Proving Temple's hypothesis for ¹Σ⁺, ³Σ⁺ and ³Π in BeLiH⁶⁺ (line with spacings R and 3R/2, R = 1 bohr)

Two electrons move in the continuum around fixed nuclei: H, Li and Be lie on a line in that order, with spacings R and 3R/2, where R = 1. In atomic units Ĥ = h₁ + h₂ + 1/r₁₂, with h = −∇²/2 − 1/r_H − 3/r_Li − 4/r_Be. Energies omit the nuclear repulsion, 3/1 + 12/1.5 + 4/2.5 = 12.6. The point group is C∞v, of whose rotations about the z axis only multiples of 45° are used to sort the states. In each of the sectors ¹Σ⁺ (totally symmetric), ³Σ⁺ and ³Π (transforming like x), the levels are E₀ ≤ E₁ ≤ …, with each multiplet counted once. How much repulsion must a bound on E₁ keep for Temple's inequality to bound E₀?

Bounds are rounded outwards (lower ones and ρ down, upper ones up). Gaps and widths come from the printed numbers, and the gaps are rounded up.

For a normalized ψ of K symmetrized correlated Gaussians, λ = ⟨Ĥ⟩ is an upper bound and r = (Ĥ − λ)ψ is the residual. If λ < ρ ≤ E₁, then (Ĥ − E₀)(Ĥ − ρ) ≥ 0, which gives Temple's E₀ ≥ λ − ‖r‖²/(ρ − λ). Even with half its kinetic energy, h is certified to stay above −22. So with T the electrons' kinetic energy and any s > 0, Ĥ + c ≥ (T + s)/2 for c = 44 + s/2. Dividing the product by Ĥ + c discounts the residual's short wavelengths, and gives the weighted bound E₀ ≥ λ − μ(ρ + c)/(ρ − λ) for a certified μ ≥ 2⟨r|(T + s)⁻¹|r⟩. Both norms are rounded up far enough to cover the rounding of λ.

The states of h below −1.85 are counted by the eigenvalues above 1 of its Birman–Schwinger kernel. Expanding that in 1950 Sturmians, with a bound on the rest, shows that eigenvalue number 24 is at most 0.967, so there are only 23: 9×σ + 5×π + 2×δ. Gaussian orbitals |i⟩ approximate those, and 2×π + 4×σ more, marked °, allow for correlation. Bounds on their residuals prove h ≥ Σ eᵢ|i⟩⟨i| − 1.85(1 − P), where P projects on all 31. These are the main ones used below, with their radius about the centre of charge, their mean inverse distance from each kind of centre (which shows where they sit) and their e:

orbital | √⟨r²⟩ | ⟨1/r_H⟩ | ⟨1/r_Li⟩ | ⟨1/r_Be⟩ | e
1σ | 0.950 | 0.41 | 0.69 | 3.96 | −10.436
2σ | 0.825 | 0.98 | 3.01 | 0.74 | −8.144
3σ | 1.21 | 0.99 | 1.10 | 1.03 | −4.557
1π | 1.26 | 0.52 | 0.83 | 0.95 | −4.415
4σ | 1.7 | 0.76 | 0.94 | 0.74 | −3.825
5σ | 1.9 | 0.64 | 0.72 | 0.94 | −3.589
2π | 1.6 | 0.64 | 0.83 | 0.78 | −3.410
6σ | 2.0 | 0.80 | 0.66 | 0.67 | −2.588
3π | 2.5 | 0.41 | 0.52 | 0.51 | −2.385
4π | 2.3 | 0.56 | 0.54 | 0.55 | −2.154
5π | 3.0 | 0.38 | 0.46 | 0.45 | −1.907
10σ° | 1.7 | 0.60 | 1.21 | 2.21 | −0.874
7π° | 1.9 | 0.47 | 0.83 | 1.52 | −0.423
13σ° | 1.7 | 0.70 | 2.13 | 2.13 | 0.041

Without repulsion a configuration has its bare energy, the sum of its e. A state with an electron outside P is only known to lie above −10.436 − 1.85 = −12.286, a ceiling on every bound from these orbitals. Bazley's projection restores part of the repulsion: by Cauchy–Schwarz, 1/r₁₂ is at least the operator that is (Q r₁₂ Q)⁻¹ on a set Q of configurations and 0 elsewhere, so that replacement lowers every level. A bound is set either by an eigenvalue of the matrix inside Q or by something left outside. Q starts from the lowest two configurations. Each later step adds the lowest one outside if that holds the bound down, and otherwise the one that gains most at that step. The first few give a certificate: with their bare energies D on a diagonal and a rounded matrix M ≥ Q r₁₂ Q, completing squares in D + M⁻¹ − x leaves as many negative ones as there are eigenvalues below x. That is done with the exact M⁻¹ and shown rounded, without terms under 0.0005, and rounding M and x can leave it a little below the table's row for the same configurations. The conclusions use each table's last row, and not these short certificates. Each table also shows how far below λ the two bounds on E₀ fall with that ρ, rounded up.

¹Σ⁺ has 13·14/2 (σ⊗σ) + 7·8/2 (π⊗π) + 2·3/2 (δ⊗δ) = 122 configurations. With K = 256 (21 s), λ = −18.621634, ‖r‖² = 1.06, s = 10, c = 49 and μ = 3.18×10⁻⁶.

added to Q | its bare energy | ρ set by | ρ | ρ − λ | Temple gap | weighted gap
nothing |  | 1σ 2σ | −18.580 | 0.041634 | 25.5 | 0.002324
(1σ)² | −10.436 − 10.436 = −20.872 | 1σ 2σ | −18.580 | 0.041634 | 25.5 | 0.002324
1σ 2σ | −10.436 − 8.144 = −18.580 | Q's matrix | −17.891 | 0.730634 | 1.46 | 0.000136
1σ 3σ | −10.436 − 4.557 = −14.993 | Q's matrix | −17.861 | 0.760634 | 1.40 | 0.000131
1σ 6σ | −10.436 − 2.588 = −13.024 | Q's matrix | −17.855 | 0.766634 | 1.39 | 0.000130
1σ 10σ° | −10.436 − 0.874 = −11.310 | Q's matrix | −17.848 | 0.773634 | 1.38 | 0.000129
1σ 13σ° | −10.436 + 0.041 = −10.395 | Q's matrix | −17.841 | 0.780634 | 1.36 | 0.000127
all 122 |  | Q's matrix | −17.805 | 0.816634 | 1.30 | 0.000122

Dropping the repulsion already gives ρ > λ. For the first three, with x = −17.863:

rows of M | rows of M⁻¹, to four decimals | diagonal of D + M⁻¹ − x
0.562  −0.125  −0.077 | 1.8361  0.1755  0.1296 | −1.1729
−0.125  1.520  −0.287 | 0.1755  0.6997  0.1448 | −0.0173
−0.077  −0.287  1.480 | 0.1296  0.1448  0.7105 | 3.5805

The quadratic form is about 3.580(v₃ + 0.036v₁ + 0.040v₂)² − 1.178(v₁ − 0.145v₂)² + 0.0014v₂². Outside Q nothing is below (2σ)² at −16.288, so E₁ ≥ −17.863, against the table's −17.861.

³Σ⁺ has 13·12/2 (σ⊗σ) + 7·6/2 (π⊗π) + 2·1/2 (δ⊗δ) = 100 configurations. With K = 256 (21 s), λ = −17.8856502, ‖r‖² = 0.837, s = 10, c = 49 and μ = 3.04×10⁻⁶.

added to Q | its bare energy | ρ set by | ρ | ρ − λ | Temple gap | weighted gap
nothing |  | 1σ 3σ | −14.993 | 2.8926502 | 0.290 | 0.0000358
1σ 2σ | −10.436 − 8.144 = −18.580 | 1σ 3σ | −14.993 | 2.8926502 | 0.290 | 0.0000358
1σ 3σ | −10.436 − 4.557 = −14.993 | Q's matrix | −14.323 | 3.5626502 | 0.235 | 0.0000296
1σ 6σ | −10.436 − 2.588 = −13.024 | Q's matrix | −14.300 | 3.5856502 | 0.234 | 0.0000295
1σ 10σ° | −10.436 − 0.874 = −11.310 | Q's matrix | −14.288 | 3.5976502 | 0.233 | 0.0000294
1σ 5σ | −10.436 − 3.589 = −14.025 | Q's matrix | −14.277 | 3.6086502 | 0.232 | 0.0000293
1σ 13σ° | −10.436 + 0.041 = −10.395 | Q's matrix | −14.273 | 3.6126502 | 0.232 | 0.0000293
all 100 |  | Q's matrix | −14.251 | 3.6346502 | 0.231 | 0.0000291

Dropping the repulsion already gives ρ > λ. For the first three, with x = −14.301:

rows of M | rows of M⁻¹, to four decimals | diagonal of D + M⁻¹ − x
1.560  −0.245  −0.043 | 0.6596  0.1129  0.0313 | −3.6194
−0.245  1.538  −0.386 | 0.1129  0.6981  0.1193 | 0.0061
−0.043  −0.386  2.300 | 0.0313  0.1193  0.4554 | 1.7324

The quadratic form is about −3.619(v₁ − 0.031v₂ − 0.009v₃)² + 1.733(v₃ + 0.069v₂)² + 0.0013v₂². Outside Q nothing is below 1σ 4σ at −14.261, so E₁ ≥ −14.301, against the table's −14.300.

³Π has 13·7 (σ⊗π) + 7·2 (π⊗δ) = 105 configurations. With K = 256 (34 s), λ = −14.04093, ‖r‖² = 1.39, s = 10, c = 49 and μ = 2.66×10⁻⁵. This ψ also reaches ³Φ, which Bazley's bound puts above −12.286.

added to Q | its bare energy | ρ set by | ρ | ρ − λ | Temple gap | weighted gap
nothing |  | 1σ 2π | −13.846 | 0.19493 | 7.14 | 0.00480
1σ 1π | −10.436 − 4.415 = −14.851 | 1σ 2π | −13.846 | 0.19493 | 7.14 | 0.00480
1σ 2π | −10.436 − 3.410 = −13.846 | Q's matrix | −13.221 | 0.81993 | 1.70 | 0.00117
1σ 4π | −10.436 − 2.154 = −12.590 | Q's matrix | −13.206 | 0.83493 | 1.67 | 0.00115
1σ 7π° | −10.436 − 0.423 = −10.859 | Q's matrix | −13.193 | 0.84793 | 1.64 | 0.00113
1σ 5π | −10.436 − 1.907 = −12.343 | Q's matrix | −13.176 | 0.86493 | 1.61 | 0.00111
5σ 2π | −3.589 − 3.410 = −6.999 | Q's matrix | −13.175 | 0.86593 | 1.61 | 0.00111
all 105 |  | Q's matrix | −13.156 | 0.88493 | 1.58 | 0.00108

Dropping the repulsion already gives ρ > λ. For the first three, with x = −13.207:

rows of M | rows of M⁻¹, to four decimals | diagonal of D + M⁻¹ − x
1.375  −0.331  −0.049 | 0.7657  0.1538  0.0396 | −0.8783
−0.331  1.744  −0.374 | 0.1538  0.6241  0.1005 | −0.0149
−0.049  −0.374  2.398 | 0.0396  0.1005  0.4335 | 1.0505

The quadratic form is about 1.050(v₃ + 0.038v₁ + 0.096v₂)² − 0.880(v₁ − 0.171v₂)² + 0.0011v₂². Outside Q nothing is below 1σ 3π at −12.821, so E₁ ≥ −13.207, against the table's −13.206.

Below, E₀ is enclosed by λ and the smallest gap. Separate Ritz calculations bound E₁ from above. The width of E₀'s enclosure is given relative to the ionization energy (the ion's ground energy, from a separate trial function, less this level's upper bound: −10.429 + 18.621 = 8.192 for ¹Σ⁺, −10.429 + 17.885 = 7.456 for ³Σ⁺, −10.429 + 14.040 = 3.611 for ³Π).

sector | leading configurations of E₀ → E₁ (uncertified) | E₀ | width | E₁ | E₁ − E₀
¹Σ⁺ | (1σ)² (89%) → 1σ 2σ (90%) | [−18.621756, −18.621634] | 0.0015% | [−17.805, −17.746] | [0.816, 0.876]
³Σ⁺ | 1σ 2σ (over 99%) → 1σ 3σ (91%) | [−17.8856793, −17.8856502] | 0.00039% | [−14.251, −14.228] | [3.634, 3.658]
³Π | 1σ 1π (95%) → 1σ 2π (92%) | [−14.04201, −14.04093] | 0.030% | [−13.156, −13.122] | [0.884, 0.921]

The second Ritz value of ψ's Gaussians, −14.215 in ³Σ⁺, is above E₁ and would be a false ρ. The lowest triplet is ³Σ⁺, as the same methods give ³Π ≥ −14.04201, ³Δ ≥ −12.601 and at least −12.286 in every other sector.